A ground-state bootstrap for the frustrated Ising chain in a tilted field

Each site n ∈ ℤ has a spin ½, with Pauli matrices Xₙ, Yₙ, Zₙ, and

H = Σₙ [XₙXₙ₊₁ + 0.5 XₙXₙ₊₂ − Zₙ − Xₙ].

Without a trial state, bound ⟨XₙZₙ₊₁⟩ and the energy per site, e, in every translation-invariant ground state.

Bounds are rounded outwards (lower ones down, upper ones up). Widths and percentages come from the printed bounds.

A ground state is stationary and no local operator A can lower its energy, so ⟨[H, A]⟩ = 0 and ⟨A†[H, A]⟩ ≥ 0. Here

[H, Xₙ] = 2i(−Yₙ),
[H, Yₙ] = 2i(Xₙ − Zₙ + Xₙ₋₁Zₙ + ZₙXₙ₊₁ + 0.5Xₙ₋₂Zₙ + 0.5ZₙXₙ₊₂),
[H, Zₙ] = 2i(Yₙ − Xₙ₋₁Yₙ − YₙXₙ₊₁ − 0.5Xₙ₋₂Yₙ − 0.5YₙXₙ₊₂).

A semidefinite program over locally translation-invariant density matrices on four spins gives only ⟨XₙZₙ₊₁⟩ ≥ −0.708. Each line adds one equation, or the real part of one inequality, rescaled and with its strings translated to the origin. It was picked for its gain and brevity, from up to 12 violated ones tried at that step. Its value at the previous optimum and the program's new bound follow.
- A = 2X₁ + 2iY₁ + Z₁X₂: ⟨9X₁ + 11Z₁ − 14X₁X₂ − 2Y₁Y₂ − 2Z₁X₂ − 9X₁X₃ − 2X₁X₄ + 2X₁Z₂X₃ + Z₁X₂X₃ + X₁Z₃X₄⟩ ≥ 12 (was 0.00), and now ⟨XₙZₙ₊₁⟩ ≥ −0.195.
- A = Y₁Z₂: ⟨2X₁Z₂ + 2Y₁Y₂ − 2Z₁Z₂ − X₁Y₂Y₃ + 2X₁Z₂Z₃ − 2Y₁Y₂X₃ + Z₁Z₂X₃ − Y₁Y₂X₄ + X₁Z₃Z₄⟩ = 0 (was −1.72), and now ⟨XₙZₙ₊₁⟩ ≥ −0.094.
- A = 2X₁ + iY₁: ⟨X₁ + 5Z₁ − 2X₁X₂ − X₁X₃⟩ ≥ 4 (was 3.38), and now ⟨XₙZₙ₊₁⟩ ≥ −0.065.
- A = Y₁: ⟨2X₁ − 2Z₁ + 2X₁Z₂ + 2Z₁X₂ + X₁Z₃ + Z₁X₃⟩ = 0 (was −0.91), and now ⟨XₙZₙ₊₁⟩ ≥ −0.020.

Starting afresh from ⟨XₙZₙ₊₁⟩ ≤ 0.708:
- A = 2X₁X₂ + 2iY₁X₂ − Z₁X₂: ⟨19X₁ + 19Z₁ − 10X₁X₂ − 6X₁Z₂ − 2Z₁X₂ − 8Z₁Z₂ − 5X₁X₃ − X₁Z₃ − Z₁X₃⟩ ≥ 12 (was −4.24), and now ⟨XₙZₙ₊₁⟩ ≤ 0.595.
- A = X₁ + iY₁: ⟨X₁ + 2Z₁ − 2X₁X₂ − X₁X₃⟩ ≥ 2 (was 1.20), and now ⟨XₙZₙ₊₁⟩ ≤ 0.483.
- A = Y₁Z₂: ⟨2X₁Z₂ + 2Y₁Y₂ − 2Z₁Z₂ − X₁Y₂Y₃ + 2X₁Z₂Z₃ − 2Y₁Y₂X₃ + Z₁Z₂X₃ − Y₁Y₂X₄ + X₁Z₃Z₄⟩ = 0 (was 1.33), and now ⟨XₙZₙ₊₁⟩ ≤ 0.391.
- A = 2X₂ + 2iY₂ + X₁Z₂: ⟨9X₁ + 11Z₁ − 14X₁X₂ − 2X₁Z₂ − 2Y₁Y₂ − 9X₁X₃ − 2X₁X₄ + X₁X₂Z₃ + 2X₁Z₂X₃ + X₁Z₂X₄⟩ ≥ 12 (was 11.17), and now ⟨XₙZₙ₊₁⟩ ≤ 0.353.

Starting afresh from e ≤ 2.625:
- A = 2Y₁Y₂ + 2iZ₁Y₂ − Z₁Z₂: ⟨25X₁ + 6Z₁ − 17X₁X₂ − 4X₁Z₂ − 13X₁X₃ − 2X₁X₄ + 9X₁X₂X₃ + 2X₁X₂X₄ + X₁X₃X₄⟩ ≥ 6 (was −67.59), and now e ≤ 0.537.
- A = Y₂ − iX₁X₂ + 2X₁Y₂: ⟨X₁ − 11Z₁ + 6X₁X₂ − 4X₁Z₂ + 4Z₁Z₂ + 5X₁X₃ + 6X₁X₂X₃ + 2X₁X₂X₄⟩ ≤ −4 (was 18.05), and now e ≤ −0.097.
- A = 2X₁ + iY₁: ⟨X₁ + 5Z₁ − 2X₁X₂ − X₁X₃⟩ ≥ 4 (was −0.24), and now e ≤ −0.690.

The state may be averaged over complex conjugation and over the Pauli strings that commute with H, which settles many equations. With the remaining ones that fit the window (for single strings A within it), and the inequalities of all A on k adjacent spins, the bounds are as follows. Widths are those of e, relative to the estimate |e| ≈ 1.30406 from the trial state below.

spins | k | equations | ⟨XₙZₙ₊₁⟩ | e | width / |e| | time
3 | 1 | 1 | −0.027 to 0.363 | −1.398 to −1.124 | 21% | 0.06 s
4 | 2 | 6 | 0.119 to 0.264 | −1.323 to −1.219 | 8.0% | 0.2 s
5 | 3 | 32 | 0.179 to 0.249 | −1.3136 to −1.281 | 2.5% | 2 s
6 | 3 | 144 | 0.196 to 0.236 | −1.3136 to −1.282 | 2.4% | 27 s

A matrix-product state of bond dimension 32 has ⟨XₙZₙ₊₁⟩ = 0.2267 and proves e ≤ −1.30406. On five spins:

conditions | ⟨XₙZₙ₊₁⟩
equations only | −0.487 to 0.322
equations, k = 1 | 0.096 to 0.269
equations, k = 2 | 0.143 to 0.253
equations, k = 3 | 0.179 to 0.249
e ≤ −1.30406 only | 0.131 to 0.297
equations, k = 3, e ≤ −1.30406 | 0.194 to 0.234

The interval from commutators, of width 0.070, is 2.4 times narrower than the one from the trial energy, of width 0.166. On five spins positivity alone gives e ≥ −1.3149, and commutators raise that to −1.3136, closing about 12% of its gap to −1.30406. Without a trial state, the best bounds are 0.196 ≤ ⟨XₙZₙ₊₁⟩ ≤ 0.236 and −1.3136 ≤ e ≤ −1.282. They come from the first table's row for six spins. The programs' certificates are not printed.